Effective mass along ∇x from the ground state's density, in an orthorhombic lattice with space group Pna2₁

In the infinite continuum, H = −∇² + (∇²√ρ)/√ρ has ground state √ρ, where

ρ = 1 + 0.4 C₁ + 0.4 C₂ + 0.4 C₃ + 0.3 C₄
C₁ = sin y sin z
C₂ = sin y cos z
C₃ = cos x cos y
C₄ = sin x cos y sin z

The coordinates are the phases of the reciprocal basis vectors, in which ∇² = ∂x² + 1.5∂y² + 0.5∂z². For small k along ∇x the lowest band is φ|k|². Bound φ = m/m*, which is also a mean-field condensate's superfluid fraction at this density.

Bounds are rounded outwards (lower ones down, upper ones up). Percentages come from the printed numbers.

For periodic u, the state √ρ exp(iκ(x + u)) has energy κ²J, where J = ⟨ρ|∇(x + u)|²⟩ is a mean over the cell. The best u is exact to order κ², so φ = min J. Subdividing the cell proves 0.27 ≤ ρ ≤ 1.73, so φ ≥ 0.27. By Cauchy–Schwarz, any conserved current also gives a lower bound. A uniform one gives φ ≥ 1/⟨1/ρ⟩ ≥ 0.84, and straight streamlines (Leggett) the mean of each line's harmonic mean, φ ≥ 0.94. At fixed x, ρ averages to 1, so no u(x) improves on φ ≤ 1.

Any u has a residual r = ∇·ρ∇(x + u), and correcting it would lower J by exactly ⟨r (−∇·ρ∇)⁻¹ r⟩. Replacing ρ there by its extremes puts the minimum between J − R/0.27 and J − R/1.73, where R = ⟨r (−∇²)⁻¹ r⟩. These 15 waves are needed, with −∇²f = tf:

wave | t | mean square
f₁ = sin x cos y | 2.5 | 1/4
f₂ = cos x cos y sin z | 3 | 1/8
f₃ = sin z | 0.5 | 1/2
f₄ = sin 2x | 4 | 1/2
f₅ = cos 2x sin z | 4.5 | 1/4
f₆ = sin 2x cos 2z | 6 | 1/4
f₇ = cos 2y sin z | 6.5 | 1/4
f₈ = cos x sin 2y | 7 | 1/4
f₉ = sin x sin 2y cos z | 7.5 | 1/8
f₁₀ = sin x sin 2y sin z | 7.5 | 1/8
f₁₁ = cos x sin 2y sin 2z | 9 | 1/8
f₁₂ = cos x sin 2y cos 2z | 9 | 1/8
f₁₃ = sin 2x cos 2y | 10 | 1/4
f₁₄ = cos 2x cos 2y sin z | 10.5 | 1/8
f₁₅ = sin 2x cos 2y cos 2z | 12 | 1/8

∇x·∇C₁ = 0, ∇x·∇C₂ = 0, ∇x·∇C₃ = −f₁ and ∇x·∇C₄ = f₂. So u = 0 has r = −0.4 f₁ + 0.3 f₂ and R = 0.4²×(1/4)/2.5 + 0.3²×(1/8)/3 ≈ 0.01975, giving 0.926 ≤ φ ≤ 0.989, which gains nothing from below. Next vary u in f₁ and f₂.

−∇·(C₁∇f₁) = 2 f₁₀
−∇·(C₂∇f₁) = 2 f₉
−∇·(C₃∇f₁) = (1/2) f₄ + (5/4) f₁₃
−∇·(C₄∇f₁) = −(1/2) f₅ + (3/4) f₇ − (5/4) f₁₄
−∇·(C₁∇f₂) = f₈ − (5/4) f₁₂
−∇·(C₂∇f₂) = (5/4) f₁₁
−∇·(C₃∇f₂) = (1/8) f₃ + (5/8) f₅ + (7/8) f₇ + (11/8) f₁₄
−∇·(C₄∇f₂) = (1/4) f₄ − (3/8) f₆ + (5/8) f₁₃ − (3/4) f₁₅

With coefficients c₁ and c₂, J = 1 + 0.2 c₁ − 0.075 c₂ + 0.625 c₁² + 0.375 c₂². Near its minimum, u = −0.16 f₁ + 0.1 f₂ has J ≈ 0.98025 and
r = −0.005 f₃ + 0.0245 f₄ − 0.049 f₅ + 0.01125 f₆ + 0.001 f₇ − 0.04 f₈ + 0.128 f₉ + 0.128 f₁₀ − 0.05 f₁₁ + 0.05 f₁₂ + 0.06125 f₁₃ − 0.115 f₁₄ + 0.0225 f₁₅.
Then R ≈ 0.00117 (its largest parts being 23% from f₁₀, 23% from f₉ and 13% from f₁₄), so 0.9759 ≤ φ ≤ 0.9796. The best u has the symmetry of ∇x·∇ρ, and all such waves up to a cutoff give:

symmetrized waves in u | J ≤ | φ ≥ | φ ≤ | width/(1 − φ) | time
6 with t ≤ 3 | 0.9803 | 0.9759 | 0.9796 | 18% | 1 ms
15 with t ≤ 4.5 | 0.9801 | 0.9764 | 0.9795 | 15% | 5 ms
33 with t ≤ 9 | 0.97924 | 0.97810 | 0.97907 | 4.6% | 1 ms
76 with t ≤ 15.5 | 0.97895 | 0.97871 | 0.97892 | 0.99% | 6 ms
173 with t ≤ 27 | 0.978878 | 0.978851 | 0.978874 | 0.11% | 9 ms
392 with t ≤ 46.5 | 0.9788694 | 0.9788675 | 0.9788691 | 0.0076% | 24 ms

So 1.0215870 ≤ m*/m ≤ 1.0215888. Second order in ρ − 1 gives 1 − 0.01975, which is provably too high, by about 6.5% of 1 − φ. Along ∇y, φ lies in [0.9021, 0.9022], so that direction is heavier. Along ∇z, φ lies in [0.9767, 0.9768], so that direction is heavier.

Changing the modulation gives:

ρ | second order | certified φ
1 + 0.2 C₁ + 0.2 C₂ + 0.2 C₃ + 0.15 C₄ | 0.9951 | [0.9949, 0.9950]
1 + 0.4 C₂ + 0.4 C₃ + 0.3 C₄ | 0.9803 | [0.9793, 0.9794]
1 + 0.4 C₁ + 0.4 C₃ + 0.3 C₄ | 0.9803 | [0.9792, 0.9793]
1 + 0.4 C₁ + 0.4 C₂ + 0.3 C₄ | 0.9963 | [0.9960, 0.9961]
1 + 0.4 C₁ + 0.4 C₂ + 0.4 C₃ | 0.9840 | [0.9830, 0.9831]